Interstitial ordering on the hexagonal lattice of chains, with a hard core, V₂, V₃, V₄ and V₅

The infinite hexagonal lattice of chains consists of the integer points (x, y, z), with metric R² = 3x² + 3xy + 3y² + 2z². Each site has an occupation n = 0 or 1, and H = Σ V nᵢnⱼ, counting each pair once, with couplings labelled by symmetry class. No two particles may form a pair of class 1. The particles model guest atoms in the octahedral holes of an hcp metal, ignoring any lower symmetry of the host.

class | R² | example | pairs per site
1 | 2 | (0,0,0) to (0,0,1) | 1
2 | 3 | (0,0,0) to (1,0,0) | 3
3 | 5 | (0,0,0) to (1,0,1) | 6
4 | 8 | (0,0,0) to (0,0,2) | 1
5 | 9 | (0,0,0) to (1,1,0) | 3

Bound the least energy per site E₀ at each filling θ from 0 to close packing, for (V₂, V₃, V₄, V₅) = (−4, −1, 1, 1), (8, −1, 5, 6), (−20, 4, 9, 14), (10, 1, 4, −1), (6, 4, −1, −6) and (6, −2, 1, 1).

With spatial averages θ = ⟨n⟩ and P = ⟨nᵢnⱼ⟩, the energy per site is E = 3V₂P₂ + 6V₃P₃ + V₄P₄ + 3V₅P₅. An inequality that holds in every state of a small cluster can be averaged over all the cluster's symmetry images. That makes it a linear constraint on these moments in any configuration, periodic or not. Below, a, b, c, … are the values on a cluster's sites, in order, and brackets give the classes of their pairs. Coexisting domains of two structures attain the chord between their points (θ, E). Kanamori's method proves a chord to be E₀ by writing E minus the chord as a sum of nonnegative terms.

For (−4, −1, 1, 1), E = −12P₂ − 6P₃ + P₄ + 3P₅. A search of periodic cells suggests these structures, with moments (θ, P₂, P₃, P₄, P₅):
I: the empty lattice; (0, 0, 0, 0, 0); E = 0
II: particles only where z ≡ 0 mod 3 (3-site cell); (1/3, 1/3, 0, 0, 1/3); E = −3
III: particles only where z ≡ 0 mod 2 (2-site cell); (1/2, 1/2, 0, 1/2, 1/2); E = −4

On the triangle a (0,0,0), b (1,0,0), c (1,1,0) [ab, bc in class 2; ac in 5], the integer N = a−b+c has ⟨N⟩ = θ and ⟨N²⟩ = 3θ − 4P₂ + 2P₅, so N(N−1) ≥ 0 gives L₁ = θ − 2P₂ + P₅ ≥ 0.
On the right triangle a (0,0,0), b (1,0,0), c (0,0,1) [ac excluded; ab in 2; bc in 3], (a−b+c)(a−b+c−1) ≥ 0 gives L₂ = θ − P₂ − P₃ ≥ 0.
Chord I–II is exact, as E + 9θ = 3L₁ + 6L₂ + P₄ ≥ 0.
On (0,0,0), (0,0,1), (0,0,2) [ab, bc excluded; ac in 4], (a+b+c−1)(a+b+c−2) ≥ 0 gives L₃ = 1 − 3θ + P₄ ≥ 0.
Chord II–III is exact, as E − (−6θ − 1) = 3L₁ + 6L₂ + L₃ ≥ 0.
On (0,0,0), (0,0,2) [in class 4], L₄ = ⟨b(1−a)⟩ = θ − P₄ ≥ 0.
Also 1/2 − θ = (1/2)L₃ + (1/2)L₄, so III is close-packed.

So at chemical potential μ the ground state has θ = 1/3 for −9 < μ < −6. A linear program at fixed θ also bounds E₀, starting from the range that the one-site moment leaves each term alone (Fréchet's inequalities). The table gives its bound at the θ of II and III as larger clusters are admitted, and the worst gap there, relative to |E| = 4 of III.

θ | 1/3 | 1/2 | gap
each term alone (Fréchet) | −6 | −9 | 125%
plus L on ≤ 3 sites | −3 | −4 | 0

For (8, −1, 5, 6), E = 24P₂ − 6P₃ + 5P₄ + 18P₅. The candidates are:
I: θ = 0, E = 0
IV: particles only at (0,0,0), (0,1,1), with periods (1,0,2), (−1,0,2), (0,2,0) (8-site cell); (1/4, 0, 1/12, 0, 0); E = −1/2
V: particles only at (0,0,0), (1,1,0), (1,0,1), (0,1,2), with periods (2,0,0), (0,2,0), (0,0,3) (12-site cell); (1/3, 1/18, 5/36, 0, 1/18); E = 3/2
VI: particles only where y + z ≡ 0 mod 2 (2-site cell); (1/2, 1/6, 1/3, 1/2, 1/6); E = 15/2

On a (1,0,−1), b (0,0,0), c (0,1,0), d (1,1,0), e (1,0,1) [bc, cd in 2; ab, ac, ad, be, ce, de in 3; ae in 4; bd in 5], N = b+c+d−a−e has ⟨N⟩ = θ and ⟨N²⟩ = 5θ + 4P₂ − 12P₃ + 2P₄ + 2P₅, so N(N−1) ≥ 0 gives L₅ = 2θ + 2P₂ − 6P₃ + P₄ + P₅ ≥ 0.
Chord I–IV is exact, as E + 2θ = L₅ + 22P₂ + 4P₄ + 17P₅ ≥ 0.
On the centred triangle a (1,−1,0), b (−1,0,0), c (0,0,0), d (0,1,0) [ac, bc, cd in 2; ab, ad, bd in 5], N = a+b+c+d has ⟨N⟩ = 4θ and ⟨N²⟩ = 4θ + 6P₂ + 6P₅, so (N−1)(N−2) ≥ 0 gives L₆ = 1 − 4θ + 3P₂ + 3P₅ ≥ 0.
On the rhombus a (0,0,0), b (1,0,0), c (0,1,0), d (1,1,0) [ab, ac, bc, bd, cd in 2; ad in 5], N = a+b+c+d has ⟨N⟩ = 4θ and ⟨N²⟩ = 4θ + 10P₂ + 2P₅, so (N−1)(N−2) ≥ 0 gives L₇ = 1 − 4θ + 5P₂ + P₅ ≥ 0.
Chord IV–V is exact, as E − (24θ − 13/2) = L₅ + (21/4)L₆ + (5/4)L₇ + 4P₄ ≥ 0.
Chord V–VI is exact, as E − (36θ − 21/2) = 4L₃ + L₅ + (21/4)L₆ + (5/4)L₇ ≥ 0.
So θ = 1/4 for −2 < μ < 24 and θ = 1/3 for 24 < μ < 36. At θ = 1/2 the linear program's bound, with Fréchet's inequalities always kept, drops from 15/2 to 11/2 without L₃, 11/2 without L₆ and 20/3 without L₇. No other single L matters there.

For (−20, 4, 9, 14), E = −60P₂ + 24P₃ + 9P₄ + 42P₅. The candidates are:
I: θ = 0, E = 0
VII: particles only at (0,0,0), (0,1,0), with periods (1,0,0), (1,−2,2), (−1,2,2) (8-site cell); (1/4, 1/6, 0, 0, 1/12); E = −13/2
VIII: particles only where y − 2z ≡ 0, 1 mod 6 (6-site cell); (1/3, 2/9, 1/18, 0, 1/9); E = −22/3
IX: particles only where 2y − z ≡ 0, 2 mod 5 (5-site cell); (2/5, 4/15, 1/15, 1/5, 2/15); E = −7
III: θ = 1/2, E = −9/2

On the sites of L₆, N = a+b−c+d has ⟨N⟩ = 2θ and ⟨N²⟩ = 4θ − 6P₂ + 6P₅, so N(N−1) ≥ 0 gives L₈ = θ − 3P₂ + 3P₅ ≥ 0.
Chord I–VII is exact, as E + 26θ = 18L₁ + 8L₈ + 24P₃ + 9P₄ ≥ 0.
On a (0,0,−1), b (1,−1,0), c (−1,0,0), d (0,1,0), e (0,0,1) [ab, ac, ad, be, ce, de in 3; ae in 4; bc, bd, cd in 5], N = a+b+c+d+e has ⟨N⟩ = 5θ and ⟨N²⟩ = 5θ + 12P₃ + 2P₄ + 6P₅, so (N−1)(N−2) ≥ 0 gives L₉ = 1 − 5θ + 6P₃ + P₄ + 3P₅ ≥ 0.
Chord VII–VIII is exact, as E − (−10θ − 4) = 30L₁ + 4L₉ + 5P₄ ≥ 0.
Chord VIII–IX is exact, as E − (5θ − 9) = 30L₁ + 5L₃ + 4L₉ ≥ 0.
On the sites of L₉, N = a+b+c+d+e has ⟨N⟩ = 5θ and ⟨N²⟩ = 5θ + 12P₃ + 2P₄ + 6P₅, so (N−2)(N−3) ≥ 0 gives L₁₀ = 3 − 10θ + 6P₃ + P₄ + 3P₅ ≥ 0.
Chord IX–III is exact, as E − (25θ − 17) = 30L₁ + 5L₃ + 4L₁₀ ≥ 0.
So θ = 1/4 for −26 < μ < −10, θ = 1/3 for −10 < μ < 5 and θ = 2/5 for 5 < μ < 25. At θ = 1/3 the linear program's bound drops from −22/3 to −32/3 without L₁ and −26/3 without L₉. No other single L matters there.

For (10, 1, 4, −1), E = 30P₂ + 6P₃ + 4P₄ − 3P₅. The candidates are:
I: θ = 0, E = 0
X: particles only where 2x − 2y − z ≡ 0 mod 6 (6-site cell); (1/6, 0, 0, 0, 1/6); E = −1/2
XI: particles only where x − y − z ≡ 0 mod 3 (3-site cell); (1/3, 0, 1/6, 0, 1/3); E = 0
XII: particles only where 2x − 2y + 3z ≡ 0, 1, 2 mod 6 (6-site cell); (1/2, 1/6, 1/3, 1/2, 1/2); E = 15/2

On (0,0,0), (1,1,0) [in class 5], L₁₁ = ⟨b(1−a)⟩ = θ − P₅ ≥ 0.
Chord I–X is exact, as E + 3θ = 3L₁₁ + 30P₂ + 6P₃ + 4P₄ ≥ 0.
On a (0,0,0), b (1,0,0), c (0,1,0), d (0,0,1), e (1,0,1), f (0,1,1) [ad, be, cf excluded; ab, ac, bc, de, df, ef in 2; ae, af, bd, bf, cd, ce in 3], N = a+b+c+d+e+f has ⟨N⟩ = 6θ and ⟨N²⟩ = 6θ + 12P₂ + 12P₃, so (N−1)(N−2) ≥ 0 gives L₁₂ = 1 − 6θ + 6P₂ + 6P₃ ≥ 0.
Chord X–XI is exact, as E − (3θ − 1) = 3L₁₁ + L₁₂ + 24P₂ + 4P₄ ≥ 0.
On (0,0,0), (0,1,0), (1,0,1) [ab in 2; ac, bc in 3], (a+b−c)(a+b−c−1) ≥ 0 gives L₁₃ = θ + P₂ − 2P₃ ≥ 0.
On the rectangle a (0,0,0), b (1,0,0), c (0,0,1), d (1,0,1) [ac, bd excluded; ab, cd in 2; ad, bc in 3], N = a+b+c+d has ⟨N⟩ = 4θ and ⟨N²⟩ = 4θ + 4P₂ + 4P₃, so (N−1)(N−2) ≥ 0 gives L₁₄ = 1 − 4θ + 2P₂ + 2P₃ ≥ 0.
Chord XI–XII is exact, as E − (45θ − 15) = 4L₃ + 3L₁₁ + 8L₁₃ + 11L₁₄ ≥ 0.
So θ = 1/6 for −3 < μ < 3 and θ = 1/3 for 3 < μ < 45. At θ = 1/2 the linear program's bound drops from 15/2 to 6 without L₃, 13/2 without L₁₃ and 49/10 without L₁₄. No other single L matters there.

For (6, 4, −1, −6), E = 18P₂ + 24P₃ − P₄ − 18P₅. The candidates are:
I: θ = 0, E = 0
XIII: particles only where 2x − 2y + 3z ≡ 0 mod 6 (6-site cell); (1/6, 0, 0, 1/6, 1/6); E = −19/6
XIV: particles only where 2x − 2y + 3z ≡ 0, 2 mod 6 (6-site cell); (1/3, 1/6, 0, 1/3, 1/3); E = −10/3
III: θ = 1/2, E = −1/2

Chord I–XIII is exact, as E + 19θ = L₄ + 18L₁₁ + 18P₂ + 24P₃ ≥ 0.
Chord XIII–XIV is exact, as E − (−θ − 3) = L₄ + 18L₁₁ + 3L₁₂ + 6P₃ ≥ 0.
Chord XIV–III is exact, as E − (17θ − 9) = L₄ + 18L₁₁ + 9L₁₄ + 6P₃ ≥ 0.
So θ = 1/6 for −19 < μ < −1 and θ = 1/3 for −1 < μ < 17.

For (6, −2, 1, 1), E = 18P₂ − 12P₃ + P₄ + 3P₅. The candidates are:
I: θ = 0, E = 0
IV: θ = 1/4, E = −1
XI: θ = 1/3, E = −1
VI: θ = 1/2, E = 0

On a (0,0,0), b (1,0,0), c (0,1,0), d (1,1,0), e (1,0,1), f (0,1,1) [be, cf excluded; ab, ac, bc, bd, cd, ef in 2; ae, af, bf, ce, de, df in 3; ad in 5], N = a+b+c+d−e−f has ⟨N⟩ = 2θ and ⟨N²⟩ = 6θ + 12P₂ − 12P₃ + 2P₅, so N(N−1) ≥ 0 gives L₁₅ = 2θ + 6P₂ − 6P₃ + P₅ ≥ 0.
Chord I–IV is exact, as E + 4θ = L₅ + L₁₅ + 10P₂ + P₅ ≥ 0.
Chord IV–XI is exact, as E + 1 = L₅ + L₇ + L₁₅ + 5P₂ ≥ 0.
Chord XI–VI is exact, as E − (6θ − 3) = (1/2)L₃ + (1/2)L₅ + (5/2)L₇ + (9/2)L₁₃ ≥ 0.
So θ = 1/4 for −4 < μ < 0 and θ = 1/3 for 0 < μ < 6. At θ = 1/4 the linear program's bound drops from −1 to −5/4 without L₁₅. No other single L matters there.

The searches whose results were kept took 0.2 s, with candidate clusters and inequalities already listed.